Relaxation rate of a facilitated spin chain

In equilibrium the sites of an infinite chain independently hold 0 or 1, with probabilities 1/5 and 4/5. Site i is redrawn at rate 1 if at least one of the sets {i + 3} and {i − 1, i + 1} holds only 1's, and is frozen otherwise. Bound the generator's gap Δ.

All bounds are rounded outwards (lower ones down, upper ones up). The percentage width comes from the printed bounds.

Minus the generator is H = Σhᵢ, where hᵢ = g(1 − average over site i), and the rate g depends on the context, which is written with a dot for that site. A site with 111 on its right is always mobile, so that string can spread to free any site, and only constants are invariant.

On 2 free sites (in parentheses) between fixed ones, the nonzero blocks of H are
0(00,01)001 (and 9 more with this spectrum): [[4,−4], [−1,1]]/5, eigenvalues 0, 1
0(00,01,10,11)011 (and 3 more with this spectrum): [[8,−4,−4,0], [−1,5,0,−4], [−1,0,5,−4], [0,−1,−1,2]]/5, eigenvalues 0, 1 (×2), 2
0(00,01,10,11)110 (and 3 more with this spectrum): [[4,0,−4,0], [0,4,0,−4], [−1,0,5,−4], [0,−1,−1,2]]/5, characteristic polynomial x(x − 1)(5x² − 10x + 4), eigenvalues 0, (5 − √5)/5, 1, (5 + √5)/5
1(01,10,11)100: [[4,0,−4], [0,4,−4], [−1,−1,2]]/5, eigenvalues 0, 4/5, 6/5

On 3 free sites, the slowest blocks of H are
0(000,001,010,011,100,101,110,111)101 (and 1 more with this spectrum): [[8,−4,0,0,−4,0,0,0], [−1,5,0,0,0,−4,0,0], [0,0,8,−4,0,0,−4,0], [0,0,−1,5,0,0,0,−4], [−1,0,0,0,5,−4,0,0], [0,−1,0,0,−1,6,0,−4], [0,0,−1,0,0,0,5,−4], [0,0,0,−1,0,−1,−1,3]]/5, characteristic polynomial x(x − 1)³(x − 2)(25x³ − 100x² + 115x − 32), eigenvalues 0, 0.409, 1 (×3), 1.49, 2, …
0(001,010,011,101,110,111)100 (and 2 more with this spectrum): [[4,0,0,−4,0,0], [0,8,−4,0,−4,0], [0,−1,5,0,0,−4], [−1,0,0,5,0,−4], [0,−1,0,0,5,−4], [0,0,−1,−1,−1,3]]/5, characteristic polynomial x(x − 1)²(125x³ − 500x² + 595x − 192), eigenvalues 0, 0.521, 1 (×2), 1.46, 2.02

Upper bounds. A test function Σₓe^(ikx)uₓ gives Δ ≤ f/S, its Dirichlet form over its variance, per site. Below, [w] is 1 where the string w occurs and 0 elsewhere. For u = [0] at k = 0, f sums probability × rate × |change|² over one direction of each move that contributes: (1→0)001 16/625 × 1/5 × 1; (1→0)011 64/625 × 1/5 × 1; 0(1→0)101 64/3125 × 1/5 × 1; 0(1→0)111 256/3125 × 1/5 × 1; 1(1→0)1 64/125 × 1/5 × 1. S is the Fourier sum of the covariances at all distances, and both come from unrounded values. The best few distinct bounds from each length of string, with k the best multiple of π/2 or π/3 for each u:
u | mean | covariance at distance 0, 1, … | k | S | f | Δ ≤
[0] | 1/5 | 4/25 | 0 | 4/25 | 464/3125 | 116/125
[01] | 4/25 | 84/625, −16/625 | π | 116/625 | 592/3125 | 148/145
[11] | 16/25 | 144/625, 64/625 | 0 | 272/625 | 1408/3125 | 88/85
[101] | 16/125 | 0.112, −256/15625, 64/15625 | π | 2384/15625 | 11712/78125 | 732/745
[111] | 64/125 | 0.250, 0.147, 0.0655 | 0 | 2112/3125 | 2368/3125 | 37/33
[1101] | 64/625 | 0.0919, −0.0105, −0.0105, 0.00262 | π | 33856/390625 | 40512/390625 | 633/529
[11101] | 256/3125 | 0.0752, −0.00671, −0.00671, −0.00671, … | π | 0.0920 | 0.117 | 1.28
[111111] | 0.262 | 0.193, 0.141, 0.0991, 0.0655, … | 0 | 0.916 | 1.28 | 1.40
Optimizing u on 2, 3, 7, 9 sites (2, 4, 64, 256 parameters, 0.3 s) gives Δ ≤ 0.909, 0.908, 0.708, 0.680 at k = 0.

Lower bounds. Let εₘ be the least nonzero level of m consecutive terms with the worst fixed boundary. Terms more than 3 apart commute, so their products are ≥ 0, and ‖h‖ ≤ 1. Squaring the block and adding its translates, as Knabe did, then gives Δ ≥ (mεₘ − 3²)/(m − 3), which no length below makes positive. More flexibly, a semidefinite program makes Σᵢⱼhᵢhⱼ/(m − |i − j|) − γΣhᵢ/m + Y⊗1 − 1⊗Y ≥ 0 on the block, where Y acts on the excited states of m − 1 terms, within each class of strings that they connect. Over all translates Y cancels and only distant products are missing, so H² ≥ γH and Δ ≥ γ.
m | largest matrix | εₘ ≥ | that boundary | unknowns in Y | γ | seconds
4 | 16 | 0.3472 | 0…011 | 285 | 0.0687 | 0.2
5 | 32 | 0.3158 | 0…101 | 1361 | 0.105 | 0.8
6 | 64 | 0.2865 | 0…011 | 5697 | 0.105 | 31
7 | 128 | 0.3364 | 0…001 | – | not run | 0.1
8 | 256 | 0.3364 | 0…010 | – | not run | 0.4

What mattered at m = 5. Each version of that inequality is limited by a worst block state (uncertified), whose products at distance 0, 1, … add up to about the best γ, in units of its energy. With Y = 0 it has 31, ≈0, 9, 52, 8% of its energy on successive terms, whereas Y forces equal shares.
version | % of its energy in the leading contexts | products by distance | γ
Y = 0 | 1·110: 52, 0·111: 23, 0·101: 10, 0·011: 7, the rest: 8 | 1.000, −0.437, 0.037, −0.796, 0.018 | none
no products beyond distance 3 | 0·001: 100 | 1.000, ≈0, ≈0, −0.894 | 0.105
full | 0·001: 100 | 1.000, ≈0, ≈0, −0.894, ≈0 | 0.105

So 0.105 ≤ Δ ≤ 0.680, a width of 85% of the upper bound.